Critical couplings of the tail 1/r⁶ + 4/r⁸ outside a hard core, from Birman–Schwinger traces

In the continuum in three dimensions, H = −∇² − g v(r) (ħ = 1, mass ½), with v(r) = 1/r⁶ + 4/r⁸ outside a hard core at r = 1, where the wavefunction vanishes. Bound states with ℓ = 0 appear at couplings g₁ < g₂ < …. Bound the first two from the sums Tₙ = Σⱼ gⱼ⁻ⁿ, then repeat for ℓ = 1 and for ℓ = 2.

Bounds are rounded outwards (lower ones down, upper ones up). Percentages come from the printed numbers.

At zero energy the decaying radial function is f/r, with f″ = −g v f and f(∞) = 1. It fits the core when the Jost function D(g) = f(1) vanishes. In f = Σ(−g)ⁿfₙ, with f₀ = 1, the step from v fₙ to fₙ₊₁ turns r^(−p) into r^(2−p)/((p − 2)(p − 1)). With D = Σ(−g)ⁿdₙ:

v f₀ = 1/r⁶ + 4/r⁸
f₁ = 1/(20r⁴) + 2/(21r⁶)
d₁ = 1/20 + 2/21 = 61/420 ≈ 0.1452381
v f₁ = 1/(20r¹⁰) + 31/(105r¹²) + 8/(21r¹⁴)
f₂ = 1/(1440r⁸) + 31/(11550r¹⁰) + 2/(819r¹²)
d₂ = 1/1440 + 31/11550 + 2/819 = 4661/800800 ≈ 0.005820430
v f₂ = 1/(1440r¹⁴) + 757/(138600r¹⁶) + 424/(32175r¹⁸) + 8/(819r²⁰)
f₃ = 1/(224640r¹²) + 757/(29106000r¹⁴) + 53/(1093950r¹⁶) + 4/(140049r¹⁸)
d₃ = 1/224640 + 757/29106000 + 53/1093950 + 4/140049 ≈ 0.0001074697
d₄ ≈ 1.137376×10⁻⁶, d₅ ≈ 7.793522×10⁻⁹, d₆ ≈ 3.737808×10⁻¹¹

Decimals are shown rounded, and later steps use unrounded values. D is the determinant Π(1 − g/gⱼ) of a positive kernel, so T₁ = d₁, T₂ = d₁T₁ − 2d₂, and so on by Newton's identities:

T₂ = 3721/176400 − 4661/400400 = 11923/1261260 ≈ 0.009453245
T₃ = 727303/529729200 − 284321/336336000 + 315228547/977728752000 ≈ 0.0008500322
T₄ ≈ 0.000123457060 − 0.000055021948 + 0.000015608690 − 4.549506×10⁻⁶ ≈ 0.00007949430
T₅ ≈ 7.487762×10⁻⁶, T₆ ≈ 7.063257×10⁻⁷

Positivity means Tₙ^(−1/n) < g₁ < Tₙ₋₁/Tₙ. By Bonferroni's inequalities, the first zero of D cut off at order n is a lower bound for odd n and an upper one for even n. A validated node count gives 10.5967777 < g₁ < 10.5967778, and brackets give each printed bound's relative error, from the middle of that interval.

n | Tₙ^(−1/n) | Tₙ₋₁/Tₙ | zero at order n
1 | 6.8 (36%) | none | 6.8 (36%)
2 | 10.28 (3.0%) | 15.4 (45%) | none
3 | 10.556 (0.38%) | 11.13 (5.0%) | 10.36 (2.2%)
4 | 10.5904 (0.060%) | 10.693 (0.91%) | 10.616 (0.18%)
5 | 10.5956 (0.011%) | 10.617 (0.19%) | 10.59581 (0.0091%)
6 | 10.59658 (0.0019%) | 10.6011 (0.041%) | 10.596815 (0.00035%)

Four traces also define a 2×2 Ritz problem, (T₁ − gT₂)(T₃ − gT₄) = (T₂ − gT₃)², or g² − 121.3525g + 1178.705 = 0. Its roots G₁ ≈ 10.6472 and G₂ ≈ 110.71 give g₁ ≤ 10.648, 1.9 times closer than T₃/T₄, and g₂ ≤ 110.8. Taking G₂⁻⁴ ≈ 6.66×10⁻⁹ out of T₄ raises that trace's bound from 10.59048 to g₁ ≥ 10.59071, which removes 3.7% of its error. Taking G₁⁻² ≈ 0.0088212 out of T₂ gives g₂ ≥ 39.7, which is 18% below the node count's g₂ ≈ 48.422.

For ℓ = 1, the divisor is (p − 2)(p + 1):
v f₀ = 1/r⁶ + 4/r⁸
f₁ = 1/(28r⁴) + 2/(27r⁶)
d₁ = 1/28 + 2/27 = 83/756 ≈ 0.1097884
v f₁ = 1/(28r¹⁰) + 41/(189r¹²) + 8/(27r¹⁴)
f₂ = 1/(2464r⁸) + 41/(24570r¹⁰) + 2/(1215r¹²)
d₂ = 1/2464 + 41/24570 + 2/1215 = 144803/38918880 ≈ 0.003720636
d₃ ≈ 0.00006087727, d₄ ≈ 5.859124×10⁻⁷
T₂ = 6889/571536 − 144803/19459440 = 471193/102162060 ≈ 0.004612211
T₃ = 39109019/77234517360 − 12018649/29422673280 + 578548577/3167841156480 ≈ 0.0002805164
T₄ ≈ 0.00003079743 − 0.00001716036 + 6.683616×10⁻⁶ − 2.343650×10⁻⁶ ≈ 0.00001797704
Then g² − 160.9362g + 2254.711 = 0, so 15.357 ≤ g₁ ≤ 15.51 and, from T₂, 47.0 ≤ g₂ ≤ 145.5.

For ℓ = 2, the divisor is (p − 2)(p + 3):
v f₀ = 1/r⁶ + 4/r⁸
f₁ = 1/(36r⁴) + 2/(33r⁶)
d₁ = 1/36 + 2/33 = 35/396 ≈ 0.08838384
v f₁ = 1/(36r¹⁰) + 17/(99r¹²) + 8/(33r¹⁴)
f₂ = 1/(3744r⁸) + 17/(14850r¹⁰) + 2/(1683r¹²)
d₂ = 1/3744 + 17/14850 + 2/1683 = 136537/52509600 ≈ 0.002600229
d₃ ≈ 0.00003827622, d₄ ≈ 3.384412×10⁻⁷
T₂ = 1225/156816 − 136537/26254800 = 565601/216602100 ≈ 0.002611244
T₃ = 3959207/17154886320 − 955759/4158760320 + 2951131/25700298624 ≈ 0.0001158022
T₄ ≈ 0.0000102350442 − 6.7898339×10⁻⁶ + 3.3829994×10⁻⁶ − 1.3537648×10⁻⁶ ≈ 5.474445×10⁻⁶
Then g² − 205.0539g + 3860.566 = 0, so 20.674 ≤ g₁ ≤ 20.98 and, from T₂, 54.4 ≤ g₂ ≤ 185.

In these two cases node counts give g₁ ≈ 15.376 and 20.715, and g₂ ≈ 59.045 and 70.098, so g₂/g₁ goes from 4.57 to 3.84 and 3.38. Bargmann's 1/T₁ now falls short of g₁ by 41% and 45%, and T₂^(−1/2) by 4.2% and 5.5%. Since 20.98 < 39.7, the first ℓ = 2 level binds before the second ℓ = 0 level.